Which orbitals give the best lower bound from a few operators: one N=O bond and one lone pair of nitrosyl fluoride with its O–N–F angle at 80°

Nitrosyl fluoride (FNO, SMILES O=NF), with its O–N–F angle set to 80°. Bond lengths in Å: O–N 1.14. We keep 6 electrons in 5 delocalized RHF/6-31G orbitals, named by their main parts, and freeze the other 18. Filled in the mean field: 1 = σ(O–N), 2 = π(O–N) + p(F), 3 = π(O–N) − p(F). Empty: 4 = π*(O–N), 5 = σ*(O–N).

Let a_p and b_p remove an up and a down electron from orbital p, and E_pq = a_p†a_q + b_p†b_q. Then H = Σ h_pq E_pq + ½ Σ (pq|rs) (E_pq E_rs − δ_qr E_ps) is defined by these rounded integrals, with h_pq = h_qp and (pq|rs) = (qp|rs) = (rs|pq). Any others are set to zero. That can drop small repulsion integrals, apart from their mean field, which we add to h. With that and the rounding, this H is only a model of the active space. Energies are in millihartree.
h11 = −4406, h22 = −3097, h33 = −2868, h44 = −2798, h55 = −2568, h15 = −75, h23 = −134, h24 = −41, h34 = −54
(11|11) = 959, (11|22) = 555, (11|33) = 430, (11|44) = 643, (11|55) = 827, (22|22) = 490, (22|33) = 485, (22|44) = 506, (22|55) = 526, (33|33) = 638, (33|44) = 399, (33|55) = 411, (44|44) = 619, (44|55) = 632, (55|55) = 778
(12|12) = 48, (13|13) = 21, (14|14) = 29, (15|15) = 200, (23|23) = 180, (24|24) = 139, (25|25) = 22, (34|34) = 69, (35|35) = 10, (45|45) = 42
(11|15) = 39, (11|23) = 150, (11|24) = 10, (11|34) = 39, (22|15) = 7, (22|23) = 13, (22|24) = 6, (22|34) = 5, (33|15) = 13, (33|23) = −148, (33|24) = 32, (33|34) = −21, (44|15) = −3, (44|23) = 125, (44|24) = −20, (44|34) = 18, (55|15) = 21, (55|23) = 138, (55|24) = −3, (55|34) = 30
(12|13) = 31, (12|35) = 3, (12|45) = 41, (13|14) = 4, (13|25) = 2, (13|35) = 4, (13|45) = 27, (14|25) = 25, (14|35) = 17, (14|45) = −2, (15|23) = 26, (15|24) = 127, (15|34) = 87, (23|24) = 8, (23|34) = 51, (24|34) = 89, (25|35) = 15, (25|45) = −3, (35|45) = 2

E₀ is the lowest energy of this finite-basis H for 6 electrons with total spin 0. ⟨H⟩ is linear in the moments γ_pq = ⟨E_pq⟩ and Γ(pq|rs) = ⟨E_pq E_rs⟩ − δ_qr γ_ps, the spin-free one- and two-electron reduced density matrices (RDMs). As H is real, we can take the state to be real, with γ_pq = γ_qp and Γ(pq|rs) = Γ(rs|pq) = Γ(qp|sr). Minimizing ⟨H⟩ over all values of the moments that meet a chosen set of necessary conditions is a semidefinite program, and gives a lower bound (the variational 2-RDM method, or bootstrap).

Our operators are the excitations E_pq, the triplet excitations M_pq = √6 b_p†a_q, the singlet pairs S_pq = b_q a_p + b_p a_q, the triplet pairs T_pq = √6 a_q a_p, the hole pairs S† and T†, and c_p = √2 a_p and c†. The square roots only clear fractions. Averaging a state over all directions of its spin leaves γ and Γ unchanged, so we always do so, for trial states too. Then γ and Γ determine the averages of our operators' products. Normal ordering gives
⟨E_pq†E_rs⟩ = δ_pr γ_qs + Γ(qp|rs)
⟨M_pq†M_rs⟩ = 3δ_pr γ_qs − Γ(qp|rs) − 2Γ(qs|rp)
⟨S_pq†S_rs⟩ = Γ(pr|qs) + Γ(ps|qr)
For holes, add 2δ_pq w_rs + 2δ_rs w_pq − δ_ps w_rq − δ_rq w_ps to each Γ(pq|rs), where w = δ − γ.

The N-representability conditions that we impose are:
- Sum rules, two for the number of electrons and one for the total spin: Σ γ_pp = 6, Σ_r Γ(pq|rr) = 5γ_pq and Σ_r Γ(pr|rq) = −γ_pq.
- Box bounds: 0 ≤ γ_pp ≤ 2, 0 ≤ Γ(pp|qq) ≤ 4, and any other γ is within ±1 and Γ within ±2.
- ⟨A†A⟩ ≥ 0 for each single operator A above.
- The square O†O has ⟨O†O⟩ ≥ 0 for every real combination O of the operators in a chosen basis, so that their moment matrix ⟨A†B⟩ is positive semidefinite. It has a block for each type of operator, and the constant 1 counts as type E. Complete blocks give the P (S, T), Q (S†, T†) and G (E, M) conditions.

This H is small enough to diagonalize, so we do that first. To make a trial state, we take the main kets of the exact lowest state, and optimize and round their amplitudes. This trial state, which we don't normalize, gives an upper bound. In its kets, pq creates the singlet pair a_p†b_q† + a_q†b_p†, and pp creates a_p†b_p†.
ψ = 200|11 22 33⟩ − 27|11 33 44⟩ + 21|11 23 44⟩ − 17|11 22 44⟩ − 11|22 33 55⟩ − 5|11 22 34⟩ − 5|15 24 33⟩ + 4|12 33 45⟩ + 3|13 22 45⟩ − 3|15 22 34⟩ − 2|23 44 55⟩ + 2|33 44 55⟩
Its energy is U ≈ −13352.568, and its correlation energy, counted from its first ket, is 80. The orbitals hold 1.99, 1.94, 1.96, 0.10 and 0.01 electrons. By the gap we mean U minus the lower bound, and by a gain or loss a rise or fall of the lower bound. We also solve with complete blocks beforehand, and use that bound and E₀ to judge our progress and decide when to stop.

We start with these operators in the basis:
Complete blocks: S, T
The bound is then −14821.

A complete block is the same condition in any orbitals, but a few operators are not, and nor are the box bounds. We add up to 21 operators in these orbitals, and then start again in localized orbitals that span the same space. To set that budget, we made a first run in each set of orbitals, not shown here. Each could go past 12 operators while its gap was still large, but had to stop once it had 24 or more. They added 22 and 21 respectively. We took the smallest number, but at least 12. At each step we look for single operators or small groups that would rule out the current minimizer, and shortlist them, mainly by cheap estimates that use ψ. We try each candidate by solving again, and keep the one that raises the bound most per operator. Those that we show or work through are picked afterwards: the winner, and a sample that favours large gains and violations. Choices are made before rounding, and ties or very near ties are broken arbitrarily. Gains, losses and computed bounds follow from the rounded gaps, so a very small gain or loss shows as zero. Moments, matrix entries, weights and other diagnostics are each rounded from unrounded values, so they can disagree in the last digits, or show as zero when small. Numbers are computed in floating point unless they are called proved. Proved bounds are rounded outwards, and the windows between them come from the printed numbers, as do percentages. By the minimizer we mean the optimal moments, taken near their analytic centre if they aren't unique.

In tables, O combines the new operators, and perhaps some already in the basis, so that its square has a negative average at the minimizer.

Steps 1 to 9, showing only what we keep:
step | gap | add | O | ⟨O†O⟩ | in ψ | gain
1 | 1468 | S22†, S23†, S33† | S33† + 0.6 S22† − 0.6 S23† | −7.2 | 0.04 | 853
2 | 615 | S11† | S11† + 0.9 S22† | −4.7 | 0.07 | 105
3 | 510 | S24† | S24† + 0.7 S33† | −1.2 | 0.02 | 66
4 | 444 | M12, M13, M14 | M13 − 0.8 M12 − 0.8 M14 | −7.2 | 0.08 | 143
5 | 301 | S44† | S22† + 0.9 S23† + 0.7 S44† | −2.0 | 0.84 | 22
6 | 279.0 | S34† | S23† + S34† | −0.66 | 0.028 | 18.2
7 | 260.8 | E15, E23, E24, E51 | E23 + E24 + 0.9 E15 + 0.7 E51 | −2.8 | 0.87 | 61.8
8 | 199.0 | E34 | E24 + E34 + 0.5 E51 | −0.75 | 0.48 | 66.0
9 | 133.0 | E42 | E15 + 0.3 E42 | −0.11 | 0.11 | 49.6

The dual solution is a certificate: it writes ⟨H⟩ as the bound plus nonnegative terms, such as weighted squares. A term's slack is its value in ψ, so the slacks add up to the gap and show where the bound, or ψ, falls short. In a tight certificate, an operator's square can therefore have a large weight only if the operator nearly annihilates ψ. A certificate's split into squares isn't unique, so squares that we quote in different places can come from different splits.

Step 10. The gap is 83.4. We try 25 candidates, and show 6.
Slack in each block or other part of the certificate, leaving out any that rounds to zero: single operators 5, E 32, M 1, S 28, S† 2, T 15.
Terms with most slack, taking at most one from each block: the square of E15 + 0.71 E34 + 0.69 E24 + 0.38 E51 + … with weight 164 has 32; the square of T45 + 0.26 T35 − 0.17 T13 + 0.11 T25 + … with weight 78 has 12.
add | O | ⟨O†O⟩ | in ψ | gain
E43 | E15 + 0.5 E23 + 0.4 E43 | −0.18 | 0.27 | 46.2
M53 | M14 − 0.6 M12 − 0.1 M53 | −0.077 | 0.053 | 3.7
S15† | S11† + S15† | −0.56 | 0.026 | 5.8
S55† | S11† − 0.4 S34† + 0.1 S55† | −0.043 | 0.0090 | 2.7
T12†, T14† | T12† + T14† | −1.8 | 0.04 | 11.7
T23†, T34† | T23† + T34† | −1.7 | <0.01 | 12.0
We keep E43, which moves an electron from π(O–N) − p(F) to π*(O–N).

Step 11. The gap is 37.2. We try 23 candidates, and show 9.
Slack by part: single operators 2.0, E 10.7, M 0.9, S 16.2, S† 1.1, T 6.3.
add | O | ⟨O†O⟩ | in ψ | gain
E11 | E24 + 0.9 E15 + 0.3 E42 + 0.2 E11 + 0.2 E43 + 0.2 E51 | −0.074 | 0.20 | 4.9
E32 | E15 + 0.9 E32 | −0.51 | 0.061 | 11.6
E44 | E15 − 0.9 E23 − 0.6 E44 | −0.075 | 0.053 | 1.6
M11, M15, M24 | M11 − 0.9 M15 + 0.6 M24 | −1.1 | 0.07 | 6.8
M35 | M13 − 0.9 M35 | −0.14 | 0.041 | 0.1
M52 | M13 + 0.7 M14 − 0.1 M52 | −0.047 | 0.066 | 0.7
S15† | S11† + S15† | −0.54 | 0.026 | 5.4
T12†, T14†, T35† | T12† − 0.7 T35† + 0.5 T14† | −1.0 | 0.10 | 11.5
T12†, T35† | T12† − 0.9 T35† | −0.93 | 0.089 | 7.2
We keep E32, which moves an electron from π(O–N) + p(F) to π(O–N) − p(F). Since E32 puts an electron into the nearly full π(O–N) − p(F), it nearly annihilates ψ, and its square averages to only 0.059 there. The new certificate has E32 in the square of E24 + 0.88 E15 + 0.74 E34 + 0.21 E32 + …, with weight 105, and its cross terms with E32 supply 39 of the coefficient 52 of Γ(15|23) in ⟨H⟩.

Step 12. The gap is 25.61. We try 23 candidates, and show 10.
Slack by part: single operators 1.7, E 5.4, M 0.4, S 14.7, S† 0.8, T 2.6.
Terms with most slack: the square of S55 + 0.89 S15 + 0.61 S24 + 0.45 S34 + … with weight 53 has 6; the square of E15 + 0.42 E24 + 0.25 E34 + 0.18 E42 + … with weight 434 has 5.
(a) The minimizer has Γ(11|15) = −0.20 (0.00 in ψ; coefficient 78 in ⟨H⟩, counting every term with this moment), γ11 = 1.98, γ15 = −0.06, γ55 = 0.03, Γ(11|11) = 1.96, Γ(11|55) = 0.03 and Γ(15|51) = 0.02. For O = M11 − M15,
⟨O†O⟩ = [3γ11 − 3Γ(11|11)] + [3γ55 − 2Γ(11|55) − Γ(15|51)] − 2[3γ15 − 3Γ(11|15)] = 0.06 + 0.01 − 0.84 = −0.77, against 0.047 in ψ.
Adding M11 and M15 gains 4.81, though neither helps alone.
(b) The minimizer has γ11 = 1.976 and γ15 = −0.056. For O = E15 + 0.6 E11 − 1.1,
⟨O†O⟩ = [γ55 + Γ(15|51)] + 0.36[γ11 + Γ(11|11)] + 1.21 + 1.2[γ15 + Γ(11|15)] − 2.2γ15 − 1.32γ11 = 0.050 + 1.417 + 1.210 − 0.307 + 0.123 − 2.608 = −0.115, against 0.035 in ψ.
Adding the constant and E11 gains 8.36, and separately they gain 3.11 and 5.24.
(c) For O = S11† + S15†,
⟨O†O⟩ = [4 − 4γ11 + 2Γ(11|11)] + [2 − γ11 − γ55 + Γ(11|55) + Γ(15|51)] + 2[2Γ(11|15) − 2γ15] = 0.02 + 0.04 − 0.58 = −0.52, against 0.026 in ψ.
Adding S15† gains 5.59.
Gains from other candidates: E11 → 5.24; E11 and E22 → 8.43; E33 → 2.38; E44 → 1.53; M35 → 0.07; S55† → 1.16; T14† and T25† → 2.71.
We keep S15†, which puts a singlet pair into σ(O–N) and σ*(O–N). Since S15† puts an electron into the nearly full σ(O–N), it nearly annihilates ψ, and its square averages to only 0.013 there. The new certificate has S15† in the square of S15† + 0.86 S11† + 0.67 S24† + 0.16 S34† + …, with weight 16, and its cross terms with S15† supply 54 of the coefficient 78 of Γ(11|15) in ⟨H⟩.

Step 13. The gap is 20.02. We try 24 candidates, and show 12.
(a) The minimizer has Γ(11|24) = −0.16 (0.01 in ψ; coefficient 20 in ⟨H⟩). For A = M14, B = M12 and C = M52,
⟨A†A⟩ = 3γ44 − 2Γ(11|44) − Γ(14|41) = 0.066
⟨A†B⟩ = 3γ24 − 2Γ(11|24) − Γ(12|41) = 0.058, ⟨B†B⟩ = 3γ22 − 2Γ(11|22) − Γ(12|21) = 0.059
⟨A†C⟩ = −Γ(14|25) − 2Γ(15|24) = 0.36, ⟨B†C⟩ = −Γ(12|25) − 2Γ(15|22) = −0.03, ⟨C†C⟩ = 3γ22 − 2Γ(22|55) − Γ(25|52) = 5.77
So O = A − 0.9B − 0.07C has ⟨O†O⟩ = −0.017, against 0.033 in ψ.
Adding M52 gains 0.20.
(b) The minimizer has Γ(11|24) = −0.16 (0.01 in ψ; coefficient 20 in ⟨H⟩) and Γ(11|23) = −0.19 (−0.09 in ψ; coefficient 300 in ⟨H⟩). For A = E11, B = E23, C = E33 and D = E24,
⟨A†A⟩ = γ11 + Γ(11|11) = 3.95
⟨A†B⟩ = Γ(11|23) = −0.189, ⟨B†B⟩ = γ33 + Γ(23|32) = 0.10
⟨A†C⟩ = Γ(11|33) = 3.871, ⟨B†C⟩ = Γ(23|33) = −0.049, ⟨C†C⟩ = γ33 + Γ(33|33) = 3.87
⟨A†D⟩ = Γ(11|24) = −0.16, ⟨B†D⟩ = γ34 + Γ(23|42) = −0.02, ⟨C†D⟩ = Γ(24|33) = −0.08, ⟨D†D⟩ = γ44 + Γ(24|42) = 0.08
So O = A + B − C + 0.7D has ⟨O†O⟩ = −0.20, against 0.067 in ψ.
Adding E11 and E33 gains 4.71, and separately they gain 2.09 and 1.03.
Gains from other candidates: E11 and E22 → 4.60; E33 → 1.03; M21 and M31 → 4.37; M35 → 0.09; M45 → 0.06; M54 → 0.05; S55† → 1.40; T14† and T25† → 2.44; T14† and T35† → 1.45; T25† and T35† → 2.85.
We keep E11 and E33. To see why E33 and E11 go together, note that E33|11 22 33⟩ = E11|11 22 33⟩. So this ket of ψ is annihilated by E33 − E11. Its square averages to 0.067 in ψ, against 3.9 for E33 alone. The new certificate has E11 in the square of E11 − 0.98 E33 + 0.89 E23 + 0.23 E32 + …, with weight 46, and its cross terms with E11 supply 103 of the coefficient 300 of Γ(11|23) in ⟨H⟩.

With 21 operators added, the bound is −13367.88 and the gap is 15.31.

The sum-of-squares certificate for the conditions that we chose, rounded to rational numbers and verified in exact arithmetic, proves E₀ ≥ −13367.88. These are some of its main squares:
weight | operator | slack
600 | E15 + 0.2 E24 + 0.14 E34 + 0.12 E42 + … | 2.1
201 | E24 + 0.14 E42 + 0.11 E43 + 0.09 E32 + … | 0.6
67 | S44 + 0.21 S23 − 0.15 S24 + 0.14 S22 + … | 0.3
Note that E15|15 24 33⟩ = 2 E42|11 22 33⟩ and E15|12 33 45⟩ = −E42|11 22 33⟩. In ψ, |15 24 33⟩, |12 33 45⟩ and |11 22 33⟩ have amplitudes −5, 4 and 200, so they cancel in E15 + 0.07 E42. Its square averages to 0.010 in ψ, against 0.019 for E15 alone.

With the trial state, we have proved −13367.88 ≤ E₀ ≤ −13352.56, a window of 15.32, or 19% of ψ's correlation energy. Our earlier diagonalization gave E₀ ≈ −13353.69, so the lower bound is off by 14.19 and the upper by 1.13.

Now take localized orbitals. In terms of the first set of orbitals χ, they are:
1 = σ(O–N) ≈ χ1
2 = π(O–N) ≈ 0.84χ2 + 0.54χ3
3 = p(F) ≈ 0.54χ2 − 0.84χ3
4 = π*(O–N) ≈ χ4
5 = σ*(O–N) ≈ χ5
The integrals are rounded afresh, so E₀ may change a little:
h11 = −4406, h22 = −3152, h33 = −2814, h44 = −2798, h55 = −2569, h15 = −77, h23 = −48, h24 = −62, h34 = 24
(11|11) = 959, (11|22) = 655, (11|33) = 330, (11|44) = 643, (11|55) = 827, (22|22) = 587, (22|33) = 308, (22|44) = 589, (22|55) = 617, (33|33) = 895, (33|44) = 316, (33|55) = 319, (44|44) = 619, (44|55) = 632, (55|55) = 778
(12|12) = 68, (14|14) = 29, (15|15) = 200, (23|23) = 3, (24|24) = 200, (25|25) = 32, (34|34) = 9, (45|45) = 42
(11|15) = 39, (11|23) = −5, (11|24) = 30, (11|34) = −27, (22|15) = 33, (22|23) = −5, (22|24) = 41, (22|34) = −25, (33|15) = −12, (33|23) = −7, (33|24) = −18, (33|34) = 59, (44|15) = −3, (44|23) = −2, (44|24) = −7, (44|34) = −26, (55|15) = 21, (55|23) = −4, (55|24) = 14, (55|34) = −26
(12|14) = 3, (12|25) = 2, (12|35) = −4, (12|45) = 49, (13|14) = −2, (13|25) = −3, (14|25) = 30, (14|45) = −2, (15|23) = −13, (15|24) = 154, (15|34) = −4, (23|24) = −18, (24|34) = −5, (25|45) = −2, (35|45) = −3

As before, we first diagonalize H, solve with complete blocks, and make a trial state:
ψ = 500|11 22 33⟩ − 108|11 33 44⟩ − 27|22 33 55⟩ − 16|15 24 33⟩ − 11|11 23 44⟩ + 11|12 33 45⟩ − 10|11 24 33⟩ + 9|33 44 55⟩ − 7|11 33 55⟩ − 4|22 33 44⟩
Its energy is U ≈ −13353.680, and its correlation energy, counted from its first ket, is 81. The orbitals hold 1.99, 1.90, 2.00, 0.10 and 0.01 electrons.

With the same starting basis, the bound is −13894.

Step 1. The gap is 540. We try 22 candidates, and show 8.
Slack by part: box bounds 25, single operators 12, S 311, T 192.
Terms with most slack: the square of S22 + 0.9 S55 + 0.81 S11 + 0.69 S44 + … with weight 28 has 139; the square of T45 − 0.42 T12 + 0.38 T25 − 0.28 T14 + … with weight 131 has 120.
(a) The minimizer has Γ(12|12) = −1.83 (0.00 in ψ; coefficient 68 in ⟨H⟩) and Γ(11|23) = 2 (0.02 in ψ; coefficient −10 in ⟨H⟩). For A = M12, B = M21 and C = M31,
⟨A†A⟩ = 3γ22 − 2Γ(11|22) − Γ(12|21) = 0.11
⟨A†B⟩ = −3Γ(12|12) = 5.49, ⟨B†B⟩ = 3γ11 − 2Γ(11|22) − Γ(12|21) = 0.79
⟨A†C⟩ = −3Γ(12|13) = 3.54, ⟨B†C⟩ = −2Γ(11|23) − Γ(12|31) = −2.58, ⟨C†C⟩ = 3γ11 − 2Γ(11|33) − Γ(13|31) = 0.52
So O = A − 0.9B − 0.7C has ⟨O†O⟩ = −17, against 0.2 in ψ.
Adding M12, M21 and M31 gains 101.
(b) The minimizer has Γ(12|12) = −1.83 (0.00 in ψ; coefficient 68 in ⟨H⟩), γ11 = 1.95, γ22 = 1.73, Γ(11|11) = 1.94 and Γ(22|22) = 1.72. For O = S11† + 0.9 S22†,
⟨O†O⟩ = [4 − 4γ11 + 2Γ(11|11)] + 0.81[4 − 4γ22 + 2Γ(22|22)] + 3.6Γ(12|12) = 0.08 + 0.42 − 6.59 = −6.09, against 0.17 in ψ.
Adding S11† and S22† gains 87.
Gains from other candidates: E12 and E21 → 82; E12, E21 and E31 → 94; E15 and E42 → 81; M12 and M21 → 87; M12 and M31 → 12; T12†, T13† and T14† → 101.
We keep S11† and S22†. The new certificate has S22† in the square of S11† + 0.42 S22†, with weight 31, and its cross terms with S22† supply 52 of the coefficient 68 of Γ(12|12) in ⟨H⟩.

Step 2. The gap is 453. We try 22 candidates, and show 10.
(a) The minimizer has γ15 = 0.183 (0.00 in ψ; coefficient −154 in ⟨H⟩), γ11 = 1.933, γ55 = 0.14, Γ(11|11) = 1.92, Γ(11|15) = 0.112, Γ(11|55) = 0.15 and Γ(15|51) = −0.07. For O = S15† + 0.7 S11†,
⟨O†O⟩ = [2 − γ11 − γ55 + Γ(11|55) + Γ(15|51)] + 0.49[4 − 4γ11 + 2Γ(11|11)] + 1.4[2Γ(11|15) − 2γ15] = 0.007 + 0.053 − 0.199 = −0.139, against 0.020 in ψ.
Adding S15† gains 1.
(b) The minimizer has Γ(15|15) = −0.46 (−0.11 in ψ; coefficient 200 in ⟨H⟩), Γ(11|11) = 1.922 (1.98 in ψ) and Γ(55|55) = 0.11. For O = S11† + 0.2 S55†,
⟨O†O⟩ = [4 − 4γ11 + 2Γ(11|11)] + 0.04[4 − 4γ55 + 2Γ(55|55)] + 0.8Γ(15|15) = 0.112 + 0.146 − 0.368 = −0.110, against 0.083 in ψ.
Adding S55† gains 12.
(c) The minimizer has Γ(15|24) = −0.95 (−0.17 in ψ; coefficient 308 in ⟨H⟩), γ22 = 1.66 and Γ(24|42) = −0.14. For O = E15 + 0.5 E42,
⟨O†O⟩ = [γ55 + Γ(15|51)] + 0.25[γ22 + Γ(24|42)] + Γ(15|24) = 0.07 + 0.38 − 0.95 = −0.50, against 0.33 in ψ.
Adding E15 and E42 gains 73.
Gains from other candidates: M13 and M31 → 1; M22 and M32 → 13; M22, M32 and M34 → 38; S33† → 1; S34† → 1; T12†, T13† and T14† → 104; T23† and T34† → 29.
We keep E15 and E42.

Step 3. The gap is 380. We try 25 candidates, and show 9.
Terms with most slack: the square of S34 − 0.49 S23 + 0.4 S24 + 0.32 S33 + … with weight 62 has 68; the square of T25 − 0.77 T14 − 0.38 T12 + 0.3 T45 + … with weight 52 has 68.
The off-diagonal moments that lower the minimizer's energy most, relative to ψ, are Γ(15|42) = −0.36 (0.04 in ψ; coefficient 308 in ⟨H⟩), Γ(24|24) = −0.82 (−0.41 in ψ; coefficient 200 in ⟨H⟩), Γ(33|34) = −0.59 (0.00 in ψ; coefficient 118 in ⟨H⟩) and Γ(11|34) = 1.21 (0.00 in ψ; coefficient −54 in ⟨H⟩).
add | O | ⟨O†O⟩ | in ψ | gain
E11, E32, E33 | E32 − 0.8 E11 + 0.5 E33 | −2.4 | 0.35 | 93
E24 | E15 + E24 + 0.6 E42 | −1.2 | 0.21 | 59
E51 | E15 + 0.3 E42 + 0.3 E51 | −0.14 | 0.21 | 33
M13, M31 | M13 + M31 | −9.2 | 0.05 | 4
S24† | S24† + 0.9 S11† | −1.2 | 0.02 | 10
S33† | S11† − S33† | −6.2 | 0.01 | 4
S34† | S11† + S34† | −2.5 | 0.01 | 5
S44† | S22† + 0.9 S11† + 0.6 S44† | −1.2 | 0.55 | 14
T12†, T13†, T14† | T14† + 0.9 T12† − 0.9 T13† | −7.2 | 0.04 | 98
We keep E24, which moves an electron from π*(O–N) to π(O–N). The new certificate has E24 in the square of E15 + 0.26 E42 + 0.24 E24, with weight 434, and its cross terms with E24 supply 206 of the coefficient 308 of Γ(15|42) in ⟨H⟩.

Step 4. The gap is 321. We try 24 candidates, and show 6.
add | O | ⟨O†O⟩ | in ψ | gain
E33 | E24 + 0.5 E42 − 0.4 E33 | −0.90 | 0.88 | 60
S23† | S11† + S23† | −1.8 | 0.01 | 4
S33† | S11† − S33† | −7.5 | 0.01 | 1
S55† | S11† + 0.2 S55† | −0.062 | 0.083 | 8
T12†, T13†, T14† | T12† + 0.9 T14† − 0.8 T13† | −6.4 | 0.03 | 135
T23†, T34† | T23† + T34† | −3.4 | 0 | 52
We keep E33, which counts the electrons in p(F).

Step 5. The gap is 261.3. We try 23 candidates, and show 6.
Off the diagonal, the energy is lowered most by γ23 = 0.66 (0.01 in ψ; coefficient −96 in ⟨H⟩), Γ(33|34) = −0.47 (0.00 in ψ; coefficient 118 in ⟨H⟩) and Γ(15|15) = −0.30 (−0.11 in ψ; coefficient 200 in ⟨H⟩).
add | O | ⟨O†O⟩ | in ψ | gain
E11, E23 | E23 − 0.8 E11 + 0.5 E33 | −1.9 | 0.44 | 78.4
E51 | E15 + 0.14 E51 + 0.1 E42 | −0.032 | 0.016 | 23.0
M23, M32 | M32 − 0.9 M23 | −4.1 | 0.24 | 1.6
S33† | S33† + 0.9 S22† | −2.8 | 0.14 | 2.2
T12†, T13†, T14† | T12† − 0.9 T13† + 0.6 T14† | −4.8 | 0.02 | 94.6
c2†, c3† | c3† + 0.9 c2† | −1.0 | 0.06 | 28.7
We keep E11 and E23. Note that E11|11 22 33⟩ = E33|11 22 33⟩. So this ket of ψ is annihilated by E11 − E33. Its square averages to 0.022 in ψ, against 4.0 for E11 alone. The new certificate has E11 in the square of E15 + 0.89 E24 + 0.81 E11 − 0.59 E33 + 0.39 E42 + …, with weight 26, and its cross terms with E11 supply 53 of the coefficient 60 of Γ(11|24) in ⟨H⟩.

Step 6. The gap is 182.9. We try 23 candidates, and show 10.
(a) The minimizer has Γ(11|23) = 0.99 (0.02 in ψ; coefficient −10 in ⟨H⟩) and Γ(15|23) = 0.37 (0.00 in ψ; coefficient −26 in ⟨H⟩). For A = E23, B = E15, C = E51 and D = E11,
⟨A†A⟩ = γ33 + Γ(23|32) = 0.27
⟨A†B⟩ = Γ(15|32) = 0.083, ⟨B†B⟩ = γ55 + Γ(15|51) = 0.05
⟨A†C⟩ = Γ(15|23) = 0.37, ⟨B†C⟩ = Γ(15|15) = −0.30, ⟨C†C⟩ = γ11 + Γ(15|51) = 1.97
⟨A†D⟩ = Γ(11|23) = 0.99, ⟨B†D⟩ = γ15 + Γ(11|15) = 0.21, ⟨C†D⟩ = Γ(11|15) = 0.17, ⟨D†D⟩ = γ11 + Γ(11|11) = 3.90
So O = A − 0.9B − 0.3C − 0.2D has ⟨O†O⟩ = −0.19, against 0.39 in ψ.
Adding E51 gains 25.6.
(b) The minimizer has Γ(33|34) = −0.41 (0.00 in ψ; coefficient 118 in ⟨H⟩) and Γ(11|34) = 0.34 (0.00 in ψ; coefficient −54 in ⟨H⟩). For A = E34, B = E11 and C = E33,
⟨A†A⟩ = γ44 + Γ(34|43) = 0.05
⟨A†B⟩ = Γ(11|34) = 0.34, ⟨B†B⟩ = γ11 + Γ(11|11) = 3.90
⟨A†C⟩ = γ34 + Γ(33|34) = −0.34, ⟨B†C⟩ = Γ(11|33) = 3.88, ⟨C†C⟩ = γ33 + Γ(33|33) = 3.86
So O = A − 0.7B + 0.7C has ⟨O†O⟩ = −0.90, against 0.012 in ψ.
Adding E34 gains 34.3.
Gains from other candidates: the constant → 7.3; E32 → 33.7; M11, M23 and M32 → 15.6; M23 and M33 → 28.9; S33† → 4.2; S55† → 7.2; T25† and T35† → 32.0; c2† and c3† → 30.0.
We keep E34, which moves an electron from π*(O–N) to p(F). The new certificate has E34 in the square of E34 + 0.91 E33 − 0.77 E11 − 0.31 E15 + …, with weight 43, and its cross terms with E34 supply 78 of the coefficient 118 of Γ(33|34) in ⟨H⟩.

Steps 7 to 17, showing only what we keep:
step | gap | add | O | ⟨O†O⟩ | in ψ | gain
7 | 148.6 | E22 | E34 − 0.8 E22 + 0.8 E33 | −0.74 | 0.12 | 31.2
8 | 117.4 | E32 | E32 − 0.7 E33 + 0.5 E22 | −1.2 | 0.22 | 57.4
9 | 60.0 | E51 | E15 + 0.9 E24 + 0.4 E42 + 0.3 E51 | −0.16 | 0.10 | 27.9
10 | 32.1 | E44 | E34 − 0.7 E22 + 0.7 E33 − 0.6 E44 | −0.11 | 0.004 | 5.3
11 | 26.79 | S44† | S11† + 0.8 S22† + 0.3 S44† | −0.37 | 0.070 | 4.37
12 | 22.42 | S33† | S11† + S33† | −0.60 | 0.012 | 3.20
13 | 19.22 | S34† | S11† − S34† | −1.3 | 0.01 | 3.39
14 | 15.83 | S55† | S11† + 0.1 S55† | −0.015 | 0.0083 | 1.48
15 | 14.35 | S24† | S11† + S24† | −0.54 | 0.027 | 1.14
16 | 13.21 | E43 | E15 + 0.1 E42 + 0.1 E51 − 0.07 E43 | −0.0076 | 0.014 | 0.72
17 | 12.49 | T24†, T34† | T24† + T34† | −0.14 | 0.004 | 2.02

With 21 operators added, the bound is −13364.15 and the gap is 10.47.

The sum-of-squares certificate for the conditions that we chose, rounded to rational numbers and verified in exact arithmetic, proves E₀ ≥ −13364.16. These are some of its main squares:
weight | operator | slack
620 | E15 + 0.26 E24 + 0.15 E42 + 0.09 E51 + … | 1.0
195 | E24 + 0.26 E34 + 0.21 E42 − 0.09 E33 + … | 0.6
69 | S44 + 0.22 S22 − 0.18 S24 − 0.06 S23 + … | 0.1
Note that E15|15 24 33⟩ = 2 E42|11 22 33⟩ and E15|12 33 45⟩ = −E42|11 22 33⟩. In ψ, |15 24 33⟩, |12 33 45⟩ and |11 22 33⟩ have amplitudes −16, 11 and 500, so they cancel in E15 + 0.086 E42. Its square averages to 0.0058 in ψ, against 0.020 for E15 alone.

With the trial state, we have proved −13364.16 ≤ E₀ ≤ −13353.67, a window of 10.49, or 13% of ψ's correlation energy. Our earlier diagonalization gave E₀ ≈ −13354.10, so the lower bound is off by 10.06 and the upper by 0.43.

Each set of orbitals has its own trial state, and complete blocks would leave them gaps of 2.992 and 2.298. So to compare them, we give how far each gap is above that:
operators added, at most | delocalized orbitals | localized orbitals
0 | 1465 | 538
4 | 507 | 378
8 | 298 | 180.6
13 | 257.8 | 24.49
17 | 34.2 | 12.05
21 | 12.32 | 8.17